Bounds on ground-state correlations in the extended Hubbard model on the zigzag ladder at n = 5/6

Spin-½ electrons move on an infinite one-dimensional lattice. The bonds are of two types:
  α (first neighbours): j–(j+1)
  β (second neighbours): j–(j+2)
Each site has four bonds.

  H = Σ_bonds [−t T_ij + V n_i n_j] + Σ_sites U d_i,

with T_ij = Σ_σ (c†_iσ c_jσ + h.c.), n_i = n_i↑ + n_i↓ and d_i = n_i↑ n_i↓. Here t = 1, V = 1 and U = 10. There are n = 5/6 electrons per site, and e is the ground-state energy per site. What can be proved about ⟨d_0⟩ and ⟨S_0·S_1⟩, with S_i the spin at i, and about other local means, in any ground state averaged over the translations and point symmetries of H?

Bounds and proved ranges are rounded outwards (lower ends down, upper ends up). Percentages and ratios come from the printed numbers.

Averaging also over spin rotations changes none of the means bounded here. The state's expectation values (moments) have the given density, and obey four more kinds of constraint. Minimizing and maximizing a mean over all symmetric moments that do so is a semidefinite program, whose dual certifies the range.

Positivity: ⟨O†O⟩ ≥ 0 for every O on one bond, and for all linear combinations of the following. Operators are taken from windows: those of radius 0 to 2, counted in bonds, around the site 0 hold 1, 5 and 9 sites. The largest supplies c_i; b_i. That of radius 1 supplies S_i; {n_i, n_i²}; c_i c_i; c†_i c_j; c_i c_j; ñ_i c_j; S_i c_j; c†_i c_j c_j; S_i S_j; S_i c_l; ñ_i c_l. Here a pair i, j is a bond; l is two bonds from i; ñ_i = n_i − 1; b_iσ = (2n_i,−σ − 1)c_iσ. Adjoints and all spin components are included. Positivity is also imposed for all O on the sites 0 1 2 3. These involve 729 moments and give e ≥ 0.366.

Energy: a ground state lies below every trial state. Uncorrelated sites, filled at random so as to minimize just the on-site terms, have energy 25/18. A Hartree–Fock state in a tripled cell (local spins up to 0.37, hardly any net spin) gives e ≤ 0.678. Matrix-product states of bond dimension 16, 40 and 100 give e ≤ 0.519, 0.502 and 0.498. So the moments' energy is held below 0.498.

Stationarity: ⟨[H, O]⟩ = 0 for every number-conserving O. A search among O of low degree gave six independent equations with no new moments.

Stability: the state is a ground state of H − μN for some chemical potential μ, so ⟨O†[H − μN, O]⟩ ≥ 0. This is imposed for linear combinations of one-site operators from the window of radius 1. Since μ is unknown, they have to conserve N. For Hermitian O it is the sum rule ⟨[O, [H, O]]⟩ ≥ 0, and with X_ij = Σ_σ (c†_iσ c_jσ + h.c.) n_i,−σ:
  O = d_0 gives 2⟨X_01⟩ + 2⟨X_02⟩ ≥ 0;
  O = n_0 gives 2⟨T_01⟩ + 2⟨T_02⟩ ≥ 0.

The table has the proved ranges as constraints are added, and then as some are weakened again.
constraints | ⟨d_0⟩ | ⟨S_0·S_1⟩ | seconds
single bonds and energy | 0.0003 to 0.3018 | −0.618 to 0.188 | 0.1
positivity and energy | 0.0063 to 0.0800 | −0.335 to 0.052 | 7
+ stationarity | 0.0183 to 0.0640 | −0.326 to 0.052 | 6
+ stability | 0.0183 to 0.0640 | −0.326 to 0.052 | 6
all four, with the mean-field ceiling 0.678 | 0.0096 to 0.0920 | −0.340 to 0.112 | 7
no energy ceiling | 0.0000 to 0.4167 | −0.364 to 0.209 | 5
no energy ceiling and no stability | 0.0000 to 0.4167 | −0.364 to 0.209 | 5
For ⟨d_0⟩, stationarity narrows the range by 38%. With no ceiling it is 9.1 times as wide. For ⟨S_0·S_1⟩, stationarity narrows the range by 2.3%. With no ceiling it is 1.5 times as wide.

With all constraints, and P_ij = c†_i↑ c†_i↓ c_j↓ c_j↑ + h.c., the proved ranges are these, beside uncertified values.
mean | bonds apart | proved range | best trial state | mean field
⟨d_0⟩ | 0 | 0.0183 to 0.0640 | 0.0305 | 0.0360
⟨T_01⟩ | 1 | 0.254 to 0.883 | 0.633 | 0.522
⟨T_02⟩ | 1 | 0.260 to 0.889 | 0.489 | 0.473
⟨T_04⟩ | 2 | −0.564 to 0.395 | −0.033 | 0.067
⟨T_03⟩ | 2 | −0.481 to 0.171 | −0.185 | −0.212
⟨S_0·S_1⟩ | 1 | −0.326 to 0.052 | −0.192 | −0.093
⟨S_0·S_2⟩ | 1 | −0.336 to 0.104 | −0.111 | −0.088
⟨S_0·S_4⟩ | 2 | −0.443 to 0.174 | −0.021 | −0.068
⟨S_0·S_3⟩ | 2 | −0.283 to 0.164 | 0.060 | 0.136
⟨n_0 n_2⟩ | 1 | 0.583 to 0.706 | 0.661 | 0.660
⟨n_0 n_1⟩ | 1 | 0.607 to 0.707 | 0.654 | 0.653
⟨n_0 n_3⟩ | 2 | 0.596 to 0.788 | 0.684 | 0.678
⟨n_0 n_4⟩ | 2 | 0.570 to 0.819 | 0.689 | 0.691
⟨P_02⟩ | 1 | −0.025 to 0.069 | 0.016 | 0.022
⟨P_01⟩ | 1 | −0.010 to 0.057 | 0.026 | 0.028
⟨P_03⟩ | 2 | −0.073 to 0.059 | −0.003 | −0.005

The sign of the spin correlation is left open for ⟨S_0·S_1⟩, ⟨S_0·S_2⟩, ⟨S_0·S_4⟩ and ⟨S_0·S_3⟩. The ranges exclude none of the mean-field values. The energy itself is known to 15% of the 0.891 gained over the uncorrelated sites: 0.366 ≤ e ≤ 0.498.